Three protons and four neutrons in the 0d5/2 shell with a schematic force: bounds on the lowest I = 7/2, T = 1/2 level

Three protons and four neutrons occupy one j = 5/2 orbit, a finite basis of 12 states. In MeV,
H = −n₀ − 2 n₁ − 3 n₂ + 2 n₃ − 2 n₄ − 2 n₅,
where n_J counts the pairs of angular momentum J = 0, …, 5 (isospin 1 for even J, 0 for odd). Bound E, the lowest of the four levels with total spin I = 7/2 and isospin T = 1/2.

Bounds are rounded outwards (lower ones down, upper ones up), and the certificate's collected terms down. Gaps and percentages come from the printed numbers.

⟨H⟩ depends only on the mean n_J ≥ 0, so minimizing it under any conditions that every state obeys bounds E from below. There are 7·6/2 = 21 pairs, so E ≥ 21·(−3) = −63. Written as a sum over pairs, T² fixes Y = n₀ + n₂ + n₄ at T(T + 1)/2 + 3·7·5/8 = 27/2. Likewise I² fixes X = 2 n₁ + 6 n₂ + 12 n₃ + 20 n₄ + 30 n₅ at I(I + 1) + 7·5·j(j + 1) = 63/4 + 1225/4 = 322. These sum rules give −54.36, at n₂ = 173/14, n₄ = 8/7 and n₅ = 15/2.

The square of the rank-k multipole operator (k = 2, …, 5) can't be negative. Recoupled into pairs, it is G_k = 7 + 2 Σ R_k(J) n_J ≥ 0, with R_k(J) = −6(−1)^J{5/2 5/2 J; 5/2 5/2 k} (a 6j symbol). The isovector one (k ≥ 1) is G′_k = 21 + 2 (Σ_(J even) − 3 Σ_(J odd)) R_k(J) n_J ≥ 0. The five holes form pairs too. In a channel of w = 2J + 1 (singlet) or 3(2J + 1) (triplet) states, reordering the operators counts h_J = n_J + w(1 − 2·7/12) ≥ 0 of them, so n₀ ≥ 1/2, n₁ ≥ 1/2, n₂ ≥ 5/2, n₃ ≥ 7/6, n₄ ≥ 9/2 and n₅ ≥ 11/6. The SO(5) quasi-spin Casimir gives n₀ = [(7 − v)(11 − v)/4 + t(t + 1) − 3/4]/6 at seniority v and reduced isospin t. State counting allows (v, t) = (3, 1/2) and (5, 1/2), with n₀ = 4/3 and 1/2, so n₀ ≤ 4/3.

Of these 16 inequalities the minimum violates seven. Each step imposes the violated one that raises the bound most. Only the closest runners-up are named, and bounds come from the unrounded minima.
1. Imposing n₃ ≥ 7/6 gives E ≥ −48.20, at n₂ = 76/7, n₃ = 7/6, n₄ = 37/14 and n₅ = 19/3. In its place, G′₁ (which was −27) would give −50.13, G₄ (which was −5.4) would give −50.38 and n₄ ≥ 9/2 would give −51.00.
2. G′₁ = 21 − (70 n₀ − 186 n₁ + 46 n₂ − 66 n₃ − 10 n₄ + 150 n₅)/35 is −17.5 there. Imposing G′₁ ≥ 0 gives E ≥ −45.47, at n₁ ≈ 1.36, n₂ ≈ 8.13, n₃ = 7/6, n₄ ≈ 5.37 and n₅ ≈ 4.97. In its place, G₄ (which was −3.4) would give −45.70, n₄ ≥ 9/2 would give −46.34 and n₀ ≥ 1/2 would give −46.98.
3. G₄ = 7 + (42 n₀ − 6 n₁ − 21 n₂ + 19 n₃ − 7 n₄ + n₅)/21 is −2.02 there. Imposing G₄ ≥ 0 gives E ≥ −43.98, at n₀ ≈ 0.614, n₁ ≈ 1.36, n₂ ≈ 7.25, n₃ = 7/6, n₄ ≈ 5.63 and n₅ ≈ 4.97. In its place, n₀ ≥ 1/2 would give −44.25.
Now all 16 hold. For a certificate, subtract the conditions with rounded multipliers, collect terms, and give all 21 pairs the lowest coefficient:
H ≥ H − 3.208 h₃ − 0.09851 G′₁ − 0.7391 G₄ − 0.081 (Y − 27/2) − 0.02497 (X − 322)
≥ 5.6340 − 2.3622 n₀ − 2.3623 n₁ − 2.3623 n₂ − 2.3622 n₃ − 2.3622 n₄ − 2.3622 n₅
≥ 5.6340 − 21·2.3623 ≥ −43.98.
Leaving out one group at a time, the linear program falls to −46.92 without the hole pairs, to −44.74 without the G′_k and to −44.25 without the even-rank G_k, and can spare seniority or the odd-rank G_k.

Trial states in this sector bound E from above. One of greatest G₂, with n_J ≈ 1.09, 1.13, 5.81, 2.11, 6.59, 4.26, gives E ≤ −38.27. The best I = 7/2, T = 1/2 vector in 21 determinants (20 ms), with n_J ≈ 0.78, 1.12, 6.29, 2.11, 6.43, 4.27, gives E ≤ −39.09. The best vector's excess of 4.89 MeV over −43.98 comes from the certificate's terms (multiplier times value in the unrounded state), led by 3.208·0.938 for h₃ (62%), 0.7391·1.90 for G₄ (29%) and 0.09851·4.65 for G′₁ (9%).

For O of the form a†a†a† (T1) or a†a†a (T2), the three-body terms of O†O + OO† ≥ 0 cancel, which leaves 25 matrix conditions on the n_J, of size ≤ 6. Step 3 violates nine, above all T2 at rank 7/2 and isospin 1/2. That one implies 20 n₀ + 148 n₁ − 54 n₂ + 192 n₃ + 19 n₄ − 63 n₅ ≥ 0, where step 3 has −160, and this cut alone gives −43.29. With all 25, a minimum (uncertified) has n_J ≈ 0.87, 1.56, 6.10, 1.48, 6.53, 4.46.
conditions | E ≥ | gap | time
sum rules | −54.36 | 438% | <1 ms
linear program | −43.98 | 140% | 1 ms
+ T1 | −42.27 | 91% | 20 ms
+ T2 | −41.34 | 64% | 40 ms
Gaps to the upper bound are shares of the 3.49 MeV of binding below −35.60, the mean energy of all T = 1/2 states. So −41.34 ≤ E ≤ −39.09 MeV, with the lower bound from the T2 row, whose own certificate isn't printed.

Nearby spins have these numbers of levels, two lower bounds and upper bound.
I | levels | linear program | + T1, T2 | E ≤
1/2 | 2 | −44.35 | −41.66 | −37.74
3/2 | 3 | −44.28 | −41.69 | −40.31
5/2 | 4 | −44.15 | −41.55 | −39.94
7/2 | 4 | −43.98 | −41.34 | −39.09
9/2 | 4 | −43.75 | −40.99 | −39.30
11/2 | 3 | −43.18 | −40.44 | −38.27
13/2 | 2 | −42.49 | −39.77 | −38.24
15/2 | 1 | −41.68 | −38.84 | −36.31
The lowest T = 1/2 level lies at or below −40.31. Run on all 9 possible spins, listed or not, the linear program excludes none. Adding T1 and T2 leaves I ≤ 11/2, the least bound among the rest being −39.77 at I = 13/2.